Bazley's projection for a perturbed oscillator in three dimensions

(a) A particle in three dimensions has H = −∇² + V with V = V₀ + P, V₀ = r²/4 and P = 6/(r⁴ + 1) (ħ²/2m = 1). E₀ is its lowest energy. Bound E₀ from below using only matrix elements of 1/P.
(b) As in (a), with V₀ = 4r².

Bounds are rounded outwards (lower ones down, upper ones up). Gaps and percentages come from the rounded numbers as printed.

(a) The ground state has no node, so work among radial states. Here ∇²ψ = ψ″ + 2ψ′/r, with weight r².

With V₀ alone the levels are eₙ = (1/2)(4n + 3), so E₀ ≥ 3/2. As P > 0, Cauchy–Schwarz gives P ≥ Σ|φᵢ⟩(M⁻¹)ᵢⱼ⟨φⱼ| over the first few eigenfunctions, with Mᵢⱼ = (φᵢ, φⱼ/P). This leaves all other levels unmoved. Here 1/P = r⁴/6 + 1/6. In units of ‖φ₀‖², integrals are averages over e^(−r²/2), with ⟨rⁿ⁺²⟩/⟨rⁿ⟩ = n + 3.

Start with φ₀ = e^(−r²/4):
  M₀₀ = ⟨1/6 + r⁴/6⟩ = 1/6 + 5/2 = 8/3
The lowest level moves to 3/2 + 3/8 = 15/8, which is under e₁ = 7/2 and so bounds E₀.

Add φ₁ = (1 − r²/3)e^(−r²/4), of energy 7/2 and squared norm 2/3:
  M₀₁ = ⟨1/6 − r²/18 + r⁴/6 − r⁶/18⟩ = 1/6 − 1/6 + 5/2 − 35/6 = −10/3
  M₁₁ = ⟨1/6 − r²/9 + 5r⁴/27 − r⁶/9 + r⁸/54⟩ = 1/6 − 1/3 + 25/9 − 35/3 + 35/2 = 76/9
On this span the operator is diag(e) + M⁻¹diag(‖φ‖²) = [[345/154, 15/77], [45/154, 563/154]]. Its characteristic equation 308E² − 1816E + 2505 = 0 has no root below 2.2, which is under e₂ = 11/2 and so bounds E₀.

Add φ₂ = (1 − 2r²/3 + r⁴/15)e^(−r²/4), of energy 11/2 and squared norm 8/15:
  M₀₂ = ⟨1/6 − r²/9 + 8r⁴/45 − r⁶/9 + r⁸/90⟩ = 1/6 − 1/3 + 8/3 − 35/3 + 21/2 = 4/3
  M₁₂ = ⟨1/6 − r²/6 + 29r⁴/135 − 23r⁶/135 + 13r⁸/270 − r¹⁰/270⟩ = 1/6 − 1/2 + 29/9 − 161/9 + 91/2 − 77/2 = −8
  M₂₂ = ⟨1/6 − 2r²/9 + 71r⁴/270 − 32r⁶/135 + 131r⁸/1350 − 2r¹⁰/135 + r¹²/1350⟩ = 1/6 − 2/3 + 71/18 − 224/9 + 917/10 − 154 + 1001/10 = 736/45
On this span the operator is diag(e) + M⁻¹diag(‖φ‖²) = [[6915/2734, 555/1367, 156/1367], [1665/2734, 5314/1367, 171/1367], [585/2734, 855/5468, 7634/1367]]. Its characteristic equation 10936E³ − 131244E² + 496214E − 584025 = 0 has no root below 2.363, which is under e₃ = 15/2 and so bounds E₀.

Upper bound. Take ψ = (1 + r⁴)φ with φ = e^(−r²/2), where the prefactor cancels the denominator of P. Averaging over the normalized φ², ⟨rⁿ⁺²⟩/⟨rⁿ⟩ = (n + 3)/2, so ⟨r²⟩ = 3/2, ⟨r⁴⟩ = 15/4, ⟨r⁶⟩ = 105/8, ⟨r⁸⟩ = 945/16 and ⟨r¹⁰⟩ = 10395/32. Then
  norm = ⟨r⁸ + 2r⁴ + 1⟩ = 945/16 + 15/2 + 1 = 1081/16
  kinetic = ⟨r¹⁰ − 8r⁸ + 18r⁶ − 8r⁴ + r²⟩ = 10395/32 − 945/2 + 945/4 − 30 + 3/2 = 1923/32
  potential = ⟨r¹⁰/4 + r⁶/2 + 6r⁴ + r²/4 + 6⟩ = 10395/128 + 105/16 + 45/2 + 3/8 + 6 = 14931/128
and E₀ ≤ (1923/32 + 14931/128)/(1081/16) = 22623/8648 < 2.616.

So 2.363 ≤ E₀ ≤ 2.616, a gap of 26% of the shift that P causes (0.957). Numerically (uncertified) E₀ ≈ 2.4571. On the same scale the lower bounds 1.500, 1.875, 2.200 and 2.363 miss it by 100%, 61%, 27% and 9.8%, and the upper by 17%.

(b) With V₀ alone the levels are eₙ = 2(4n + 3), so E₀ ≥ 6. Here 1/P = r⁴/6 + 1/6. In units of ‖φ₀‖², integrals are averages over e^(−2r²), with ⟨rⁿ⁺²⟩/⟨rⁿ⟩ = (n + 3)/4.

Start with φ₀ = e^(−r²):
  M₀₀ = ⟨1/6 + r⁴/6⟩ = 1/6 + 5/32 = 31/96
The lowest level moves to 6 + 96/31 = 282/31, which is under e₁ = 14 and so bounds E₀.

Add φ₁ = (1 − 4r²/3)e^(−r²), of energy 14 and squared norm 2/3:
  M₀₁ = ⟨1/6 − 2r²/9 + r⁴/6 − 2r⁶/9⟩ = 1/6 − 1/6 + 5/32 − 35/96 = −5/24
  M₁₁ = ⟨1/6 − 4r²/9 + 25r⁴/54 − 4r⁶/9 + 8r⁸/27⟩ = 1/6 − 1/3 + 125/288 − 35/48 + 35/32 = 91/144
On this span the operator is diag(e) + M⁻¹diag(‖φ‖²) = [[22062/2221, 1920/2221], [2880/2221, 34070/2221]]. Its characteristic equation 2221E² − 56132E + 335940 = 0 has no root below 9.733, which is under e₂ = 22 and so bounds E₀.

Upper bound. Take ψ = (1 + r⁴)φ with φ = e^(−3r²/2), where the prefactor cancels the denominator of P. Averaging over the normalized φ², ⟨rⁿ⁺²⟩/⟨rⁿ⟩ = (n + 3)/6, so ⟨r²⟩ = 1/2, ⟨r⁴⟩ = 5/12, ⟨r⁶⟩ = 35/72, ⟨r⁸⟩ = 35/48 and ⟨r¹⁰⟩ = 385/288. Then
  norm = ⟨r⁸ + 2r⁴ + 1⟩ = 35/48 + 5/6 + 1 = 41/16
  kinetic = ⟨9r¹⁰ − 24r⁸ + 34r⁶ − 24r⁴ + 9r²⟩ = 385/32 − 35/2 + 595/36 − 10 + 9/2 = 1601/288
  potential = ⟨4r¹⁰ + 8r⁶ + 6r⁴ + 4r² + 6⟩ = 385/72 + 35/9 + 5/2 + 2 + 6 = 1421/72
and E₀ ≤ (1601/288 + 1421/72)/(41/16) = 7285/738 < 9.872.

So 9.733 ≤ E₀ ≤ 9.872, a gap of 3.7% of the shift that P causes (3.78). Numerically (uncertified) E₀ ≈ 9.7815. On the same scale the lower bounds 6.000, 9.096 and 9.733 miss it by 100%, 18% and 1.3%, and the upper by 2.4%.